Barta's bound for the XXZ model on a 17-site fragment of the kagome lattice

For 17 spins 1/2, H = Σ (−SᵢˣSⱼˣ − SᵢʸSⱼʸ − 0.5 SᵢᶻSⱼᶻ) over 24 bonds: 1–2, 1–3, 2–3, 3–5, 3–6, 4–7, 4–8, 5–6, 6–7, 6–9, 7–8, 7–9, 9–11, 9–12, 10–11, 10–14, 11–12, 11–14, 12–13, 12–15, 13–15, 14–16, 14–17, 16–17. Bound the lowest energy E with total Sᶻ = 1/2, and the step from E to the lowest energy with Sᶻ = 3/2.

Bounds are rounded outwards (lower ones down, upper ones up) unless marked “about”, and the stars' minima are rounded down. Errors and the step's range come from the printed bounds.

Every exchange element is −1/2, though the graph has odd loops, so E ≥ min Hψ/ψ for any ψ > 0 on the 24,310 configurations with 8 spins down. If a counts antiparallel bonds, ψ = 1 has Hψ/ψ = −3 − 0.25a. As a is at most 16 and averages 24×2×8×9/(17×16) = 216/17, −7 ≤ E ≤ −6.176.

Take ψ = tᵃ with t = 1.07. Exchanging an antiparallel bond's spins adds −½t^(the change in a) to the diagonal energy. The worst configuration at each a:
a | configurations | down spins of the worst | Hψ/ψ
16 | 4015 | {1,3,4,6,9,10,13,16} | 1 − ½(14 + 2t⁻²) ≥ −6.874
14 | 7720 | {1,2,4,5,9,11,12,16} | 0.5 − ½(6t² + 7 + t⁻²) ≥ −6.872
12 | 7216 | {1,2,4,7,9,11,12,16} | −½(t⁴ + 7t² + 4) ≥ −6.663
10 | 3828 | {1,2,4,7,9,10,11,12} | −0.5 − ½(2t⁴ + 6t² + 2) ≥ −6.246
8 | 1272 | {1,2,4,7,8,9,11,12} | −1 − ½(3t⁴ + 5t²) ≥ −5.829
6 | 240 | {1,2,3,5,6,9,11,12} | −1.5 − ½(3t⁴ + 3t²) ≥ −5.184
4 | 17 | {4,6,7,8,9,12,13,15} | −2 − ½(3t⁴ + t²) ≥ −4.539
2 | 2 | {1…8} | −2.5 − ½(2t⁴) ≥ −3.811
So E ≥ −6.874. Raising t worsens the row a = 14, and lowering it a = 16. Numerically, those values of a hold 39% and 44% of the true state's weight.

For comparison, a star of d bonds with Sᶻ = m has its lowest level at −Δ/4 − ½√((d+1)²/4 + (Δ² − 1)m²) if |m| ≤ (d − 1)/2, where Δ = −0.5 is the zz coupling. Its polarized states, at Δd/4, lie higher. H is half the sum of the stars of 2 and 4 bonds around every site, with the minima 0.125 − ½√(1.5² − 0.75×0.5²) and 0.125 − ½√(2.5² − 0.75×0.5²), so E ≥ ½(−10×0.594 − 7×1.107) = −6.8445.

The eigenvector certifies −6.47120 ≤ E ≤ −6.47119. Barta's and Rayleigh's bounds, each optimized, with parameters counted after symmetry and errors relative to that upper end:
  tᵃ (1 parameter): −6.873 (6.2%) and −6.357 (1.8%)
  a factor per bond and site (16 parameters, 0.2 s): −6.682 (3.3%) and −6.423 (0.74%)
  + pairs at distance 2 (27 parameters, 0.4 s): −6.561 (1.4%) and −6.4653 (0.091%)
  + all pairs (43 parameters, 2 s): −6.508 (0.57%) and −6.47086 (0.0051%)
Rayleigh's best t is about 1.156, and at its unrounded value Barta's bound is about −7.6.

With 7 spins down, such functions give [−6.418, −6.37517]. So by them alone the step lies between −6.418 + 6.47086 = 0.05286 and −6.37517 + 6.508 = 0.13283. That sector's eigenvector certifies [−6.37553, −6.37552], and the two eigenvectors narrow the difference to [0.09566, 0.09568].